A lower bound from overlapping impurity models for a C₁₄H₁₂ hydrocarbon with two hexagons in the Hubbard model

The molecule is C₁₄H₁₂, with the SMILES C=Cc1cccc2c(C=C)cccc12. Its 14 carbons, numbered in that order, have one π orbital each, and the 15 bonds are 1–2–…–10, 11–12–13–14, 3–14, 7–14 and 8–11. The Hamiltonian is H = −t Σ hᵢⱼ + U Σ nᵢ↑nᵢ↓, where hᵢⱼ = Σσ (c†ᵢσ cⱼσ + h.c.) hops along a bond. Here t = 1 and U = 2, so energies are in units of t.

We bound E₀, the lowest energy of this finite lattice model with 14 π electrons, by writing H as small impurity models plus free electrons.

Bounds are rounded outwards (lower ones down, upper ones up). Gaps and their percentages come from the printed numbers.

The Hückel levels are ±2.411, ±1.862, ±1.491, ±1.296, ±1, ±0.790 and ±0.437, so 14 free electrons close a shell below a gap of 0.874. The best determinant found, which breaks spin symmetry with |n↑ − n↓| up to 0.34, gives −11.584 and a matrix-product state of bond dimension 320 gives E₀ ≤ −12.603. The difference, 1.019, serves as the correlation energy.

Let P be the spin-summed density matrix of free electrons at a temperature τ. For τ = 0.5, the best of seven tried for single atoms, the chemical potential is 0.00 and the occupations, each rounded from its full value, are 1.98, 1.95, 1.90, 1.86, 1.76, 1.66, 1.41, 0.59, 0.34, 0.24, 0.14, 0.10, 0.05 and 0.02. In P, atom i is tied to just one other orbital, its bath fᵢ ∝ Σ Pᵢⱼcⱼ over j ≠ i. Since 2n↑n↓ = (n − 1)² + (n − 1), we take from H, for each atom, the two-orbital piece (nᵢ − 1)² − vΣσ(c†ᵢσfᵢσ + h.c.), with fᵢ normalized. What remains has no interaction, and the lowest energies of all the parts add up to a lower bound, although the fᵢ overlap. A piece's lowest energy is 0.5 − √(0.25 + 4v²). Below, fᵢ is row i of 100P, rounded and without its smallest entries, for the first of the equivalent atoms; v is tuned; and the slack is the piece's mean in the symmetry-averaged trial state less its bound.

atoms | fᵢ ∝ | v | energy ≥ | slack
1, 10 | 67c₂ − 10c₄ − 9c₁₄ + 4c₆ | 0.31 | −0.2965 | 0.044
2, 9 | 67c₁ + 48c₃ − 7c₁₃ − 6c₅ − 4c₇ | 0.59 | −0.7816 | 0.047
3, 8 | 52c₄ + 48c₂ + 46c₁₄ − 15c₆ − 6c₁₂ | 0.44 | −0.5122 | 0.084
4, 11 | 58c₅ + 52c₃ − 15c₇ − 10c₁ − 6c₁₃ + 4c₁₁ | 0.48 | −0.5825 | 0.061
5, 12 | 58c₄ + 58c₆ − 14c₁₄ − 6c₂ − 6c₈ + 4c₁₂ | 0.51 | −0.6360 | 0.052
6, 13 | 58c₅ + 52c₇ − 15c₃ − 7c₉ − 6c₁₁ + 4c₁ − 4c₁₃ | 0.42 | −0.4776 | 0.070
7, 14 | 52c₆ + 48c₁₄ + 46c₈ − 15c₄ − 14c₁₂ − 9c₁₀ − 4c₂ | 0.64 | −0.8742 | 0.051

The 14 pieces add up to at least −8.3212. H's one-body matrix less theirs has eigenvalues e = ±1.189, ±0.731, ±0.433, ±0.269, ±0.051, ±0.003 and ±0.002, and the remainder is Σ e(n − 1) over those orbitals. With 14 electrons Σ e(n − 1) is at least −5.356, so E₀ ≥ −5.356 − 8.3212 = −13.6772. The 14 pieces' slacks add up to 0.818, which is 76% of the 1.0742 between this and the upper bound. The pieces take so much hopping that the gap at the Fermi level shrinks from 0.874 to almost nothing in the remainder.

With P unrounded, τ sets how far the baths reach. A piece can also be a bond with its baths (orthogonalized to it and each other), any one-body terms and tuned shares of U. Each bound is found and verified in about 0.4 s for atoms and 1.5 s for bonds, and gaps are shares of the correlation energy.

τ | neighbours' share of Σ Pᵢⱼ², i ≠ j | E₀ ≥ from 14 atoms | gap | E₀ ≥ from 15 bonds | gap
0.1 | 87% | −14.290 | 166% | −13.066 | 45%
0.2 | 89% | −14.035 | 141% | −13.065 | 45%
0.3 | 92% | −13.808 | 118% | −13.059 | 45%
0.5 | 96% | −13.667 | 104% | −12.996 | 39%
0.7 | 98% | −13.724 | 110% | −12.959 | 35%
1 | 99% | −13.886 | 126% | −12.998 | 39%
2 | 99.9% | −14.206 | 157% | −13.146 | 53%

At τ = 0.7, the 20 connected triples with their baths (up to six orbitals, 69 s) give E₀ ≥ −12.796, a gap of 19%. Without baths, the bounds and gaps are −18.577 (586%) for atoms, −16.495 (382%) for bonds, −14.486 (185%) for triples and −13.522 (90%) for connected sets of four. At best, −12.796 ≤ E₀ ≤ −12.603. At other U, the best of those temperatures give:

U | best determinant | E₀ ≤ | τ | E₀ ≥ from atoms | gap | τ | E₀ ≥ from bonds | gap
0.5 | −16.826 | −16.890 | 0.2 | −17.027 | 214% | 0.1 | −16.921 | 48%
1 | −15.076 | −15.333 | 0.3 | −15.755 | 164% | 0.1 | −15.449 | 45%
4 | −6.944 | −8.627 | 1 | −10.556 | 115% | 1 | −9.241 | 36%
8 | −3.674 | −4.865 | 2 | −6.791 | 162% | 2 | −5.426 | 47%